6 to 50 fermions held together by a Gaussian well in two dimensions

N identical fermions move in the two-dimensional continuum at zero total momentum, with H = Σpᵢ²/2m + Σv(rᵢⱼ) over all pairs and v(r) = −8 exp(−r²). Units are ħ = m = 1. They have three spin states. Bound the bottom E of the spectrum when these hold 2 + 2 + 2, 4 + 4 + 3, 9 + 6 + 2 or 21 + 21 + 8 particles.

Bounds are rounded outwards (lower ones down, upper ones up), with each boson energy in the summary rounded up. Gaps come from the printed numbers.

Pairs. At zero total momentum H is the sum over pairs of ap² + v with a = 2/N (Hall–Post), so an even pair is above that operator's lowest even level, and an odd pair above its lowest odd one (0 if there is none). Even pairs outnumber odd ones by at most Σ(column − row) over the Young diagram whose columns are the spin populations.
Stars. H is also half the sum, over each choice of a central particle, of the others moving independently around it in ap² + v with a = 1/(N − 1) (Lévy-Leblond). They must fill its levels by Pauli's rule. Let Fₙ be the sum of the lowest n states; labels such as 1p count the levels within a partial wave. A spin state with n particles then contributes [(N − n)Fₙ + nFₙ₋₁]/2.
Upper bounds come from determinants of oscillator orbitals, the lowest being exp(−r²/2s), filled in the order x, y, xx, xy, …. With Q quanta, their internal kinetic energy is (Q + (N − 1))/2s, and their potential energy is a sum of Talmi integrals Iₖ, the means of v in the densities r²ᵏ exp(−r²/2s). As v is concave in r², any tangent α + λr² lies above it, and that solvable problem bounds E from the same side (envelope theory).

N = 2 + 2 + 2. At a = 1/3 the even and odd levels are at least −5.077 and −2.545. The diagram gives 3, so at least 6 of the 15 pairs are odd, and E ≥ 9 × (−5.077) + 6 × (−2.545) ≥ −60.97. At a = 1/5 the lowest states are at or above −5.675 (1s) and −3.574 (1p ×2), so E ≥ 6 F₂ + 3 F₁ = 6 × (−9.249) + 3 × (−5.675) ≥ −72.52. The determinant has Q = 3 and ⟨H⟩ = 4/s + (33/4)I₀ + (9/2)I₁ + (9/4)I₂. At s = 0.148, I₀, I₁, … ≈ −6.173, −4.763, −3.675, so ⟨H⟩ ≈ 27.03 − 80.63 and E ≤ −53.60. The tangent at r = 0.631 has α ≈ −7.5115 and λ ≈ 5.3724, so E ≤ 15α + 8√(12λ) ≤ −48.43.

N = 4 + 4 + 3. At a = 2/11 the even and odd levels are at least −5.774 and −3.750. The diagram gives −5, so at least 30 of the 55 pairs are odd, and E ≥ 25 × (−5.774) + 30 × (−3.750) ≥ −256.9. At a = 1/10 the lowest states are at or above −6.313 (1s), −4.734 (1p ×2) and −3.376 (2s), so E ≥ 7 F₄ + 8 F₃ + 1.5 F₂ = 7 × (−19.157) + 8 × (−15.781) + 1.5 × (−11.047) ≥ −277.0. The determinant has Q = 10 and ⟨H⟩ = 10/s + (1257/64)I₀ + (403/16)I₁ + (75/32)I₂ + (99/16)I₃ + (105/64)I₄. At s = 0.104, I₀, I₁, … ≈ −6.623, −5.482, −4.538, −3.757, −3.110, so ⟨H⟩ ≈ 96.2 − 307.1 and E ≤ −210.9. The tangent at r = 0.6 has α ≈ −7.591 and λ ≈ 5.581, so E ≤ 55α + 20√(22λ) ≤ −195.8.

N = 9 + 6 + 2. At a = 2/17 the even and odd levels are at least −6.180 and −4.487. The diagram gives −42, so at least 89 of the 136 pairs are odd, and E ≥ 47 × (−6.180) + 89 × (−4.487) ≥ −689.9. At a = 1/16 the lowest states are at or above −6.649 (1s), −5.365 (1p ×2), −4.215 (2s), −4.151 (1d ×2), −3.143 (2p ×2) and −3.012 (1f ×2), so E ≥ 4 F₉ + 4.5 F₈ + 5.5 F₆ + 3 F₅ + 7.5 F₂ + F₁ = 4 × (−39.194) + 4.5 × (−36.182) + 5.5 × (−29.896) + 3 × (−25.745) + 7.5 × (−12.014) + 1 × (−6.649) ≥ −658.1. The determinant has Q = 26 and ⟨H⟩ = 21/s + (993/32)I₀ + (1159/16)I₁ − (139/4)I₂ + (1227/16)I₃ − (1121/32)I₄ + (205/8)I₅. At s = 0.0854, I₀, I₁, … ≈ −6.8329, −5.8361, −4.9847, −4.2575, −3.6364, −3.1059, so ⟨H⟩ ≈ 245.90 − 740.27 and E ≤ −494.3. The tangent at r = 0.622 has α ≈ −7.535 and λ ≈ 5.433, so E ≤ 136α + 42√(34λ) ≤ −453.9.

N = 21 + 21 + 8. At a = 1/25 the even and odd levels are at least −6.909 and −5.860. The diagram gives −411, so at least 818 of the 1225 pairs are odd, and E ≥ 407 × (−6.909) + 818 × (−5.860) ≥ −7606. At a = 1/49 the lowest states are at or above −7.213 (1s), −6.446 (1p ×2), −5.722 (2s), −5.702 (1d ×2), −5.021 (2p ×2), −4.979 (1f ×2), −4.365 (3s), −4.344 (2d ×2), −4.280 (1g ×2), −3.733 (3p ×2), −3.690 (2f ×2) and −3.605 (1h ×2), so E ≥ 29 F₂₁ + 21 F₂₀ + 21 F₈ + 4 F₇ = 29 × (−100.900) + 21 × (−97.295) + 21 × (−47.273) + 4 × (−42.252) ≥ −6132. The determinant has Q = 154 and ⟨H⟩ = 101.5/s + ⟨V⟩. At s = 0.0483, ⟨H⟩ ≈ 2101 − 6918 and E ≤ −4817. The tangent at r = 0.59 has α ≈ −7.6144 and λ ≈ 5.6482, so E ≤ 1225α + 203√(100λ) ≤ −4503.

Summary. The first bound puts every pair in the even level. The gap is between the best lower bound and the upper one, relative to the size of the lower bound.
N | no Pauli rule | parity | stars | upper bound | gap
2 + 2 + 2 | −76.16 | −60.97 | −72.52 | −53.60 | 12% (parity)
4 + 4 + 3 | −317.6 | −256.9 | −277.0 | −210.9 | 18% (parity)
9 + 6 + 2 | −840.5 | −689.9 | −658.1 | −494.3 | 25% (stars)
21 + 21 + 8 | −8464 | −7606 | −6132 | −4817 | 21% (stars)
Subtracting the energy of a Gaussian state of as many bosons proves that antisymmetry costs at least −60.97 + 76.01 = 15.04 for N = 6, −256.9 + 317.3 = 60.4 for N = 11, −658.1 + 840.1 = 182.0 for N = 17 and −6132 + 8463 = 2331 for N = 50.